Quantum Max Cut on a bipartite graph with 13 vertices and 20 edges, with weights

On 13 qubits, hᵢⱼ = (1 − SWAPᵢⱼ)/2 projects on a singlet. Bound the top eigenvalue λ of Σ w hᵢⱼ over the 20 edges:
w = 3 on 2–3, 3–8, 3–13, 4–9, 9–10, 9–13
w = 2 on 1–2, 4–5, 7–8, 10–11, 12–13
w = 1 on 1–6, 2–9, 3–4, 3–10, 5–6, 6–7, 6–11, 6–12, 8–9

Bounds are rounded outwards (lower ones down, upper ones up). Percentages come from the printed bounds, and the share of λ that the matching achieves is rounded down.

Any state's score bounds λ from below. A maximum cut, {1,3,5,7,9,11,12} | {2,4,6,8,10,13}, takes every edge, and scores 37/2 as a product state. Singlets on the matching 1–6, 2–3, 4–9, 7–8, 10–11, 12–13 leave 1/4 on the other edges, and score 13 + 24/4 = 19.

From above, a star of d edges has Σh ≤ (d+1)/2, so the positive parts of 2⟨h⟩ − 1 form a fractional matching. Its dual, yᵢ + yⱼ ≥ w with y = 2 on {2,4,8,10,13} and 1 on {3,6,9} (0 elsewhere), gives λ ≤ (37 + 13)/2 = 25.

Squares of Hermitian operators are nonnegative, and expand by h² = h and {hᵢⱼ, hᵢₖ} = (hᵢⱼ + hᵢₖ − hⱼₖ)/2. Images are under the 8 symmetries generated by (4 10)(5 11) and (1 5)(2 4)(3 9)(7 11)(8 10).
  (5 − 3(h₁,₂ + h₂,₃) − h₂,₉)² = 25 − 15(h₁,₂ + h₂,₃) − 6h₂,₉ − 4.5h₁,₃ − 1.5(h₁,₉ + h₃,₉), weight 28, 4 images
  (2 − (h₂,₃ + h₃,₈ + h₃,₁₃))² = 4 − 2(h₂,₃ + h₃,₈ + h₃,₁₃) − 0.5(h₂,₈ + h₂,₁₃ + h₈,₁₃), weight 33, 2 images
  (9 − 4(h₂,₃ + h₃,₈ + h₃,₁₃) − (h₃,₄ + h₃,₁₀))² = 81 − 36(h₂,₃ + h₃,₈ + h₃,₁₃) − 10.5(h₃,₄ + h₃,₁₀) − 2(h₂,₄ + h₂,₁₀ + h₄,₈ + h₄,₁₃ + h₈,₁₀ + h₁₀,₁₃) − 8(h₂,₈ + h₂,₁₃ + h₈,₁₃) − 0.5h₄,₁₀, weight 4, 2 images
  (3 − (h₁,₆ + h₅,₆ + h₆,₇ + h₆,₁₁ + h₆,₁₂))² = 9 − 3(h₁,₆ + h₅,₆ + h₆,₇ + h₆,₁₁ + h₆,₁₂) − 0.5(h₁,₅ + h₁,₇ + h₁,₁₁ + h₁,₁₂ + h₅,₇ + h₅,₁₁ + h₅,₁₂ + h₇,₁₁ + h₇,₁₂ + h₁₁,₁₂), weight 70
  (2 − (h₃,₁₃ + h₉,₁₃ + h₁₂,₁₃))² = 4 − 2(h₃,₁₃ + h₉,₁₃ + h₁₂,₁₃) − 0.5(h₃,₉ + h₃,₁₂ + h₉,₁₂), weight 210
The weighted sum is ≥ 0, with constant 4×28×25 + 2×33×4 + 2×4×81 + 70×9 + 210×4 = 5182. Dropping non-edges, each coefficient of −h should reach 210w:
  1–2, 4–5, 7–8, 10–11: 28×15 = 420
  1–6, 5–6, 6–7, 6–11: 70×3 = 210
  2–3, 3–8, 4–9, 9–10: 28×15 + 33×2 + 4×36 = 630
  2–9, 3–4, 3–10, 8–9: 28×6 + 4×10.5 = 210
  3–13, 9–13: 33×2 + 4×36 + 210×2 = 630
  6–12: 70×3 = 210
  12–13: 210×2 = 420
So λ ≤ 5182/210 < 24.6762.

Diagonalization certifies 23.2849 ≤ λ ≤ 23.2850. Measured from the lower end, the stars are 7.4% off and these squares 6.0%. At level k of a hierarchy, a semidefinite program finds the best sum of squares of degree-k polynomials in Paulis or swaps:
  Pauli level 1 (24 moments): λ ≤ 37.0001, 59% off
  swap level 1 (427 moments, 0.1 s): λ ≤ 23.6072, 1.4% off
  Pauli level 2 (427 moments, 0.4 s): λ ≤ 23.4030, 0.51% off
  swap level 1 plus products of two edges (1634 moments, 5 s): λ ≤ 23.2886, 0.016% off

Uncertified ⟨h⟩ at swap level 1 (in brackets, the top eigenstate), for one edge of each symmetry class: 0.78 (0.77) on 1–2, 0.56 (0.56) on 1–6, 0.63 (0.62) on 2–3, 0.45 (0.46) on 2–9, 0.61 (0.61) on 3–13, 0.60 (0.60) on 6–12, 0.71 (0.69) on 12–13.

Total spin 13/2 scores 0. For each lower total spin S, the top eigenvalue, and its bound from swap level 1 with ⟨hS²⟩ = S(S+1)⟨h⟩ imposed:
  S = 11/2, irrep [12,1], dimension 13 − 1 = 12: 8.198; bound 8.199
  S = 9/2, irrep [11,2], dimension 78 − 13 = 65: 14.256; bound 14.369
  S = 7/2, irrep [10,3], dimension 286 − 78 = 208: 17.647; bound 18.087
  S = 5/2, irrep [9,4], dimension 715 − 286 = 429: 20.021; bound 20.748
  S = 3/2, irrep [8,5], dimension 1287 − 715 = 572: 21.981; bound 22.635
  S = 1/2, irrep [7,6], dimension 1716 − 1287 = 429: 23.285; bound 23.597
Only S = 1/2 has a bound reaching λ.

By the printed squares alone, the matching achieves 19/24.6762 ≥ 76.9% of λ.